Rydberg blockade on a pair of butterflies linked at the wing tips, at detuning Δ = 1

Among 8 atoms, the blockaded pairs are 1–2, 1–3, 1–4, 2–3, 2–4, 3–7, 4–8, 5–6, 5–7, 5–8, 6–7, 6–8. No such pair may be doubly excited. In units of half the Rabi frequency, H = −Σ σˣᵢ − Δk on the allowed configurations, where k counts excited atoms and Δ = 1. Bound the lowest energy E₀.

Bounds, including those on Hψ/ψ, ⟨k⟩ and the cliques' levels, are rounded outwards (lower ones down, upper ones up). Widths come from the printed bounds.

Keeping the blockade only inside the cliques {1,2,4}, {3,7}, {5,6,8} enlarges the space, which can only lower the energy. Each clique is then a superatom whose drive grows as √size, with lowest level −(1 + √(1 + 4×3))/2 > −2.303 and −(1 + √(1 + 4×2))/2 = −2, so E₀ ≥ −2×2.303 − 2 = −6.606.

Off-diagonal elements are ≤ 0, so E₀ ≥ min Hψ/ψ for any ψ > 0 (Barta). The N(k) configurations with k excitations leave at most F(k) atoms free to be excited. Take ψ = 0.83ᵏ. Then Hψ/ψ (last column) is lowest for an excited set that leaves the most free:
k | N | such a set | its free atoms | F | −k/0.83 − k − 0.83F ≥
0 | 1 | {} | {1…8} | 8 | −6.64
1 | 8 | {1} | {5,6,7,8} | 4 | −5.53
2 | 16 | {3,4} | {5,6} | 2 | −6.07
3 | 4 | {1,7,8} | {} | 0 | −6.62
So this ψ gives E₀ ≥ −6.64. From above, ψ = 0.8ᵏ weights the rows by N×0.64ᵏ ≈ 1, 5.12, 6.55, 1.05. The unrounded weights give ⟨k⟩ ≥ 1.5575, so E₀ ≤ −(1 + 2/0.8)⟨k⟩ ≤ −5.45.

Now let ψ be any function of k. Barta gives E₀ ≥ −6.08 if every ratio r(k) = ψ(k+1)/ψ(k) has F(k)r(k) ≤ 6.08 − k − k/r(k−1). Rounding each down:
  r(0) = 6.08/8 → 0.76
  r(1) = (6.08 − 1 − 1/0.76)/4 → 0.941
  r(2) = (6.08 − 2 − 2/0.941)/2 → 0.977
and finally 6.08 − 3 − 3/0.977 ≈ 0.0094 ≥ 0. This is a tridiagonal eigenproblem with squared off-diagonals (k+1)F(k) = 8, 8, 6. Rayleigh's upper bound replaces F(k) by its mean (k+1)N(k+1)/N(k), giving 8, 2²×16/8 ≈ 8.00, 3²×4/16 ≈ 2.25.

Or each excited atom brings its own factor:
atoms | neighbours | factor | true occupation ≈
1, 2, 5, 6 | 1: {2,3,4} | 0.68 | 0.16
3, 4, 7, 8 | 3: {1,2,7} | 0.96 | 0.28
Of the 29 configurations, none is worse than the first of these three:
  none excited, all free: −4×0.68 − 4×0.96 ≥ −6.560
  {3,4,5} excited, none free: −3 − 2/0.96 − 1/0.68 ≥ −6.554
  {1} excited, {5,6,7,8} free: −1 − 1/0.68 − 2×0.68 − 2×0.96 ≥ −5.751
So E₀ ≥ −6.560, against −6.64 with one factor.

Barta's and Rayleigh's bounds, each optimized separately, with parameters counted after symmetry and widths relative to the 2.6036 that driving provably gains below −3:
  ψ(k), from the two tridiagonal eigenvalues (3 parameters): [−6.0772, −5.5109], 22%
  a factor per excited atom (2 parameters): [−6.5561, −5.4805], 41%
  × a function of k (4 parameters): [−5.8324, −5.5352], 11%
  × a factor per free atom (6 parameters): [−5.6288, −5.6020], 1.0%
  eigenvector (all 29 configurations): [−5.6037, −5.6036]

Elsewhere ψ(k) gives [−1.67, −1.66] at Δ = −4, [−4.43, −4.14] at Δ = 0, [−8.23, −7.42] at Δ = 2 and [−60.30, −60.11] at Δ = 20. For large Δ the ends approach −3Δ − 6/Δ and −3Δ − 2.25/Δ.